Deep tunnelling of CD₃ in lactaldehyde

The CD₃ group of lactaldehyde (SMILES CC(O)C=O), with the dihedrals O–C–C–O near 5° and C(also bonded to H and O)–C–O–H near 5°, turns about its C–C bond. In cm⁻¹, on 2π-periodic functions,

H = −2.84 d²/dφ² + V, V = 1194(1 − cos 3φ)/2 + 9(1 − cos 6φ)/2.

V was fitted to MP2/def2-TZVP energies along a relaxed scan, and F = 2.84 comes from the reduced moment of inertia; the rounded numbers define H.

The ground state, of energy E₀, has period 2π/3. The lowest level whose state gains a phase exp(2πi/3) over that angle lies higher by δ. Bound δ without subtracting two energies. All claims are about this model, not about experiment.

Bounds on E₀, δ and the integrals M and R are rounded outwards (lower ones down, upper ones up), but the tabulated q± and ψ± to the nearest. Ratios, percentages and bounds on δ come from the printed numbers.

Put θ = 3φ, let ψ be the ground state, and write M = ∫ψ² dθ and R = ∫ψ⁻² dθ over one period. Write the other state as fψ, with f(θ + 2π) = exp(2πi/3)f(θ). Then δ = min 25.56∫ψ²|f′|²/∫ψ²|f|². Over any period f changes by √3|f|, so by Cauchy–Schwarz 3|f|² ≤ R∫ψ²|f′|², and δ ≥ 76.68/(MR). Since 4·9 < 1194, V rises all the way from θ = 0 to π, and ψ falls. Now try f = 1 + (exp(2πi/3) − 1)t, with t(θ) = R⁻¹∫₀^θ ψ⁻². It has |f|² = 1 − 3t(1 − t), and ψ²t ≤ θ/R up to π, so ∫ψ²|f|² ≥ M − 3π²/R and δ ≤ 76.68/(MR − 3π²).

A rough E₀ is enough. With c = cos θ, exp(3.34c) has local energy 320.8629 − 511.6296c + 276.1371c² ≥ 83.8, which is Barta's lower bound. The state cos^12(θ/2) has ⟨c⟩ = 12/13 and energy 25.56·12²/92 + 1194/26 + 9·25/(13·14) ≈ 40.01 + 45.92 + 1.24. So 83.8 ≤ E₀ ≤ 87.2.

Start at the barrier top with ψ = 1, ψ′ = 0, and follow ψ″ = qψ, q = (V − E₀)/25.56, into the well. By Sturm's comparison a larger q makes ψ larger. On 6 steps of 30°, use q₊ = (max V − 83.8)/25.56 or q₋ = (min V − 87.2)/25.56, with values of ψ± at each step's end:

θ | V | q₋ | q₊ | ψ₋ | ψ₊
180° to 150° | 1194.0 to 1116.3 | 40.26 | 43.44 | 13.9 | 15.8
150° to 120° | 1116.3 to 902.3 | 31.89 | 40.39 | 283 | 448
120° to 90° | 902.3 to 606.0 | 20.30 | 32.02 | 3370 | 9190
90° to 60° | 606.0 to 305.3 | 8.531 | 20.43 | 19600 | 110000
60° to 30° | 305.3 to 82.2 | −0.1943 | 8.664 | 49400 | 647000
30° to 0° | 82.2 to 0.0 | −3.412 | −0.06131 | held | 1660000

The first entries are cosh(6.345π/6) and cosh(6.591π/6). ψ₋ is held constant from the step on which it would turn down, since the true ψ keeps rising. Integrating exactly, M ≤ 2∫ψ₊² ≤ 1.62×10¹² and R ≤ 2∫ψ₋⁻² ≤ 0.316, which already proves δ ≥ 1.49×10⁻¹⁰ cm⁻¹. The table refines the steps, and its starred rows use 86.89 ≤ E₀ ≤ 86.893, from 13 plane waves and a Schur complement.

steps | M | R | δ | upper/lower | time
6 | [4.01×10⁹, 1.62×10¹²] | [0.303, 0.316] | [1.49×10⁻¹⁰, 6.32×10⁻⁸] | 420 | <1 ms
20 | [4.01×10¹⁰, 2.53×10¹¹] | [0.3036, 0.3054] | [9.92×10⁻¹⁰, 6.30×10⁻⁹] | 6.4 | 1 ms
100 | [8.20×10¹⁰, 1.28×10¹¹] | [0.30384, 0.30451] | [1.96×10⁻⁹, 3.08×10⁻⁹] | 1.57 | 8 ms
500 | [9.44×10¹⁰, 1.11×10¹¹] | [0.30390, 0.30442] | [2.26×10⁻⁹, 2.68×10⁻⁹] | 1.19 | 40 ms
2500 | [9.71×10¹⁰, 1.08×10¹¹] | [0.30392, 0.30440] | [2.33×10⁻⁹, 2.60×10⁻⁹] | 1.12 | 200 ms
2500* | [9.79×10¹⁰, 9.93×10¹⁰] | [0.3043489, 0.3043570] | [2.537×10⁻⁹, 2.574×10⁻⁹] | 1.015 | 200 ms
20000* | [9.850×10¹⁰, 9.869×10¹⁰] | [0.3043522, 0.3043537] | [2.5528×10⁻⁹, 2.5579×10⁻⁹] | 1.0020 | 1.4 s

At 2500 steps the rough E₀ accounts for 87% of ln(upper/lower). In the end E₀ is known to 0.003 cm⁻¹ and δ to 5.1×10⁻¹², or 0.20% of itself; subtraction would need both levels to 14 digits (uncertified, it gives 2.5554×10⁻⁹). Half a tunnelling period of the CD₃ group in lactaldehyde is about 0.0065 s. Mathieu's deep-well formula 153.36·√(2/π)·s^(3/4)·exp(−4√s), with s = 1194/25.56 ≈ 46.7136 and the term 9(1 − cos 6φ)/2 ignored, gives 2.93×10⁻⁹, or 1.15 times the lower bound.

Gaps and ratios use the printed bounds unless stated. Intermediate decimals and uncertified values are each rounded from full precision. The final bounds are the row with 20000 steps, and the worked staircase is the first row.